Bottom of the lowest band, from local energies, in a tetragonal lattice with space group P4

A particle in the infinite continuum has H = −∇² + V, where

V = −3 C₁ + 2 C₂ + 0.6 C₃
C₁ = sin z
C₂ = cos x cos z + cos y cos z
C₃ = cos(2x − y) + cos(x + 2y)

The coordinates are the phases bᵢ·r of the cell's reciprocal basis, so ∇² = ∂x² + ∂y² + 1.5∂z², with energies in units of ħ²b₁²/2m. Reciprocal vectors G = (h, j, l) have integer entries, and |G|² = h² + j² + 1.5l². Bound the least energy E₀, which is measured from V's mean.

Bounds are rounded outwards (lower ones down, upper ones up). Percentages come from the printed numbers.

Term by term V ≥ −(3×1 + 2×2 + 0.6×2) = −8.2, and subdividing the cell proves V ≥ v = −6.21. To improve on E₀ ≥ −6.21, write H = (∇ + ∇S)†·(∇ + ∇S) + ε, with S real and periodic. Here ε = V + ∇²S − |∇S|² is the local energy of exp(−S). The first term is nonnegative and annihilates exp(−S), so min ε ≤ E₀ ≤ max ε (Barta).

Build S from C₁, C₂ and C₃. Each symmetrized wave C below has −∇²C = tC, so its coefficient in ∇Cᵢ·∇Cⱼ is that in CᵢCⱼ times (tᵢ + tⱼ − t)/2.

wave | t | size at most
C₁ | 1.5 | 1
C₂ | 2.5 | 2
C₃ | 5 | 2
C₄ = cos x cos y | 2 | 1
C₅ = cos x cos y cos z | 3.5 | 1
C₆ = cos 2x + cos 2y | 4 | 2
C₇ = cos 2x cos z + cos 2y cos z | 5.5 | 2
C₈ = cos 2z | 6 | 1
C₉ = cos(2x − y) sin z + cos(x + 2y) sin z | 6.5 | 2
C₁₀ = cos x sin 2z + cos y sin 2z | 7 | 2
C₁₁ = cos x cos y cos 2z | 8 | 1
C₁₂ = cos 2x cos 2y cos z | 9.5 | 1
C₁₃ = cos(3x + y) + cos(x − 3y) | 10 | 2
C₁₄ = cos 2x cos 2z + cos 2y cos 2z | 10 | 2
C₁₅ = cos(3x − y) cos z + cos(x + 3y) cos z | 11.5 | 2
C₁₆ = cos(4x − 2y) + cos(2x + 4y) | 20 | 2

C₁² = 1/2 − (1/2) C₈, so |∇C₁|² = 3/4 + (3/4) C₈
C₁C₂ = (1/2) C₁₀, so ∇C₁·∇C₂ = −(3/4) C₁₀
C₁C₃ = C₉, so ∇C₁·∇C₃ = 0
C₂² = 1/2 + C₄ + (1/4) C₆ + (1/2) C₈ + C₁₁ + (1/4) C₁₄, so |∇C₂|² = 5/4 + (3/2) C₄ + (1/8) C₆ − (1/4) C₈ − (3/2) C₁₁ − (5/8) C₁₄
C₂C₃ = C₅ + (1/2) C₇ + C₁₂ + (1/2) C₁₅, so ∇C₂·∇C₃ = 2 C₅ + (1/2) C₇ − C₁₂ − C₁₅
C₃² = 1 + C₁₃ + (1/2) C₁₆, so |∇C₃|² = 5 − (5/2) C₁₆

For S = s₁C₁ + s₂C₂ + s₃C₃, ε has mean −0.75 s₁² − 1.25 s₂² − 5 s₃², and its terms include C₁ times −3 − 1.5 s₁, C₂ times 2 − 2.5 s₂ and C₃ times 0.6 − 5 s₃.

The coefficients −2, 0.8 and 0.12 would make ∇²S cancel V. Tuned for a term-by-term estimate, S = −0.24 C₁ + 0.26 C₂ + 0.12 C₃ gives
ε = −0.1997 − 2.64 C₁ + 1.35 C₂ − 0.1014 C₄ − 0.1248 C₅ − 0.00845 C₆ − 0.0312 C₇ − 0.0263 C₈ − 0.0936 C₁₀ + 0.1014 C₁₁ + 0.0624 C₁₂ + 0.04225 C₁₄ + 0.0624 C₁₅ + 0.036 C₁₆.
The waves add up to at most 6.305 in size, so E₀ ≥ −6.51, which is no better than v.

Tuned for the true minimum, S = −0.73 C₁ + 0.41 C₂ + 0.12 C₃ gives
ε = −0.6818 − 1.905 C₁ + 0.975 C₂ − 0.25215 C₄ − 0.1968 C₅ − 0.0210125 C₆ − 0.0492 C₇ − 0.35765 C₈ − 0.44895 C₁₀ + 0.25215 C₁₁ + 0.0984 C₁₂ + 0.1050625 C₁₄ + 0.0984 C₁₅ + 0.036 C₁₆.
At (0, 0, π/2), ε ≈ −2.91, and subdivision proves −2.93 ≤ ε ≤ 2.8 everywhere.

Since min ε is concave in S, it can be maximized numerically, and then proved by subdivision. The listed waves join S in order of their terms' sizes in the last ε above. The shortfall is measured from the upper end of −2.162 ≤ E₀ ≤ −2.161, which Ritz's method and a Schur complement give in 433 fully symmetric functions (the ground state is positive, so it has that symmetry).

waves in S | rounded coefficients of C₁, C₂, C₃ | E₀ ≥ | relative shortfall | time
C₁, C₂ and C₃ | −0.72, 0.41, 0.12 | −2.93 | 36% | 0.1 s
+ C₈, C₁₀ | −1.0, 0.55, 0.12 | −2.78 | 29% | 0.3 s
+ C₄, C₁₁, C₁₄ | −0.94, 0.52, 0.088 | −2.57 | 19% | 0.9 s
+ C₅, C₆, C₇, C₉, C₁₂, C₁₃, C₁₅, C₁₆ | −0.98, 0.54, 0.11 | −2.41 | 12% | 6.3 s
+ 16 more from the previous row's ε | −1.1, 0.60, 0.09 | −2.31 | 6.9% | 1.6 s

Second-order perturbation theory gives −3²×(1/2)/1.5 − 2²×(1/2)/2.5 − 0.6²×1/5 ≈ −3.872, which is provably too low, by about 79% of |E₀|.

Scale V by λ, and compare the first row's bound and relative shortfall with those of the Schur complement on the 12 functions of least t, which lowers λV among the rest to a floor proved afresh for each λ. Barta's bounds use the unrounded coefficients.

λ | E₀ at most | floor of λV | rounded coefficients in S | Barta | Schur
0.25 | −0.2193 | −1.56 | −0.34, 0.16, 0.030 | −0.404 (84%) | −0.2205 (0.55%)
1 | −2.161 | −6.21 | −0.72, 0.41, 0.12 | −2.93 (36%) | −2.68 (24%)
4 | −15.5 | −24.9 | −1.5, 0.95, 0.36 | −16.8 (8.4%) | −24.1 (55%)
16 | −79.9 | −99.3 | −3.0, 1.9, 0.80 | −81.5 (2.0%) | −113.4 (42%)

Barta's bound is the higher only at λ = 4 and 16.